An electron in a fourfold-symmetric island with 13 facets

In nm, the crystal is cut out by z ≥ 0, x + z ≤ 4, x + y + z ≤ 5 and x + y + 3z ≤ 7, with their images under x → −x, y → −y and x ↔ y. Bound the lowest eigenvalue λ of the continuum −∇² with hard walls, and the confinement energy 38.1λ/m meV for an effective mass of m = 0.04 electron masses.

Bounds are rounded outwards (lower ones down, upper ones up). Gaps, percentages and energies in meV come from the printed bounds.

facet | copies | corners | area | distance from (0, 0, 1) | copies×area/distance
z = 0 | 1 | (−4, −1, 0), (−1, −4, 0), (1, −4, 0), (4, −1, 0), (4, 1, 0), (1, 4, 0), (−1, 4, 0), (−4, 1, 0) | 46 | 1 | 46
x + z = 4 | 4 | (4, −1, 0), (4, 1, 0), (3, 1, 1), (5/2, 0, 3/2), (3, −1, 1) | 5√2/2 | 3√2/2 | 20/3
x + y + z = 5 | 4 | (4, 1, 0), (1, 4, 0), (1, 3, 1), (3, 1, 1) | 5√3/2 | 4√3/3 | 15/2
x + y + 3z = 7 | 4 | (0, 0, 7/3), (5/2, 0, 3/2), (3, 1, 1), (1, 3, 1), (0, 5/2, 3/2) | 13√11/6 | 4√11/11 | 143/6

The volume is 46/3 + 10 + 40/3 + 104/9 = 452/9, and a ball of that volume has a lower level (Faber–Krahn), so λ ≥ 1.884. A trial state that is constant on scaled copies of the surface gives λ ≤ π²Σ(area/distance)/(3×volume) ≈ π²×84.000/(3×50.222), at most 5.503.

The section at height z has the area S = 46 − 20z + 2z² for 0 ≤ z ≤ 1, 62 − 36z + 2z² for 1 ≤ z ≤ 3/2 and 98 − 84z + 18z² for 3/2 ≤ z ≤ 7/3. By Faber–Krahn in the plane it costs at least V = (2.4048255…)²π/S, so the lowest level of −f″ + Vf is a lower bound. With each slab's least V, integrate −f″ + Vf = 2.91f downwards from f(7/3) = 0:

down to z | largest S | V ≥ | −f′/f
2.3 | 0.02000 | 908 | 39
2.2 | 0.3200 | 56.7 | 10.1
2.1 | 0.9800 | 18.5 | 5.91
2 | 2.000 | 9.08 | 4.12
1.9 | 3.380 | 5.37 | 3.10
1.8 | 5.120 | 3.54 | 2.42
1.7 | 7.220 | 2.51 | 1.91
1.6 | 9.680 | 1.87 | 1.52
1.5 | 12.50 | 1.45 | 1.19
1.4 | 15.52 | 1.17 | 0.906
1.3 | 18.58 | 0.977 | 0.652
1.2 | 21.68 | 0.838 | 0.416
1.1 | 24.82 | 0.732 | 0.189
1 | 28.00 | 0.648 | −0.039
0.9 | 29.62 | 0.613 | −0.271
0.8 | 31.28 | 0.580 | −0.520
0.7 | 32.98 | 0.550 | −0.800
0.6 | 34.72 | 0.523 | −1.13
0.5 | 36.50 | 0.497 | −1.55
0.4 | 38.32 | 0.474 | −2.13
0.3 | 40.18 | 0.452 | −3.03
0.2 | 42.08 | 0.431 | −4.72
0.1 | 44.02 | 0.412 | −9.50
0 | 46.00 | 0.394 | −234

With no node, λ ≥ 2.91. Among states even under x → −x and y → −y, Liu's Crouzeix–Raviart bound (12616 faces) puts the first two levels above 3.29 and 5.4. Given the second, Lehmann–Goerisch turns each Ritz upper bound into a lower one, here with polynomials on 108 tetrahedra:

degree | functions | lower | upper | gap/upper | time
2 | 129 | 3.58 | 3.89 | 8.0% | 30 ms
3 | 450 | 3.781 | 3.799 | 0.47% | 60 ms
4 | 1086 | 3.7919 | 3.7950 | 0.082% | 0.2 s
6 | 3735 | 3.79384 | 3.79438 | 0.014% | 1.3 s

With 3.79384 ≤ λ ≤ 3.79438, the energy is 3613.63 to 3614.15 meV, of which Faber–Krahn proves 50% and the slices 77%. The lowest level that is odd under x → −x lies in [5.4576, 5.4647], by the same method, so it is 1584.2 to 1591.5 meV higher.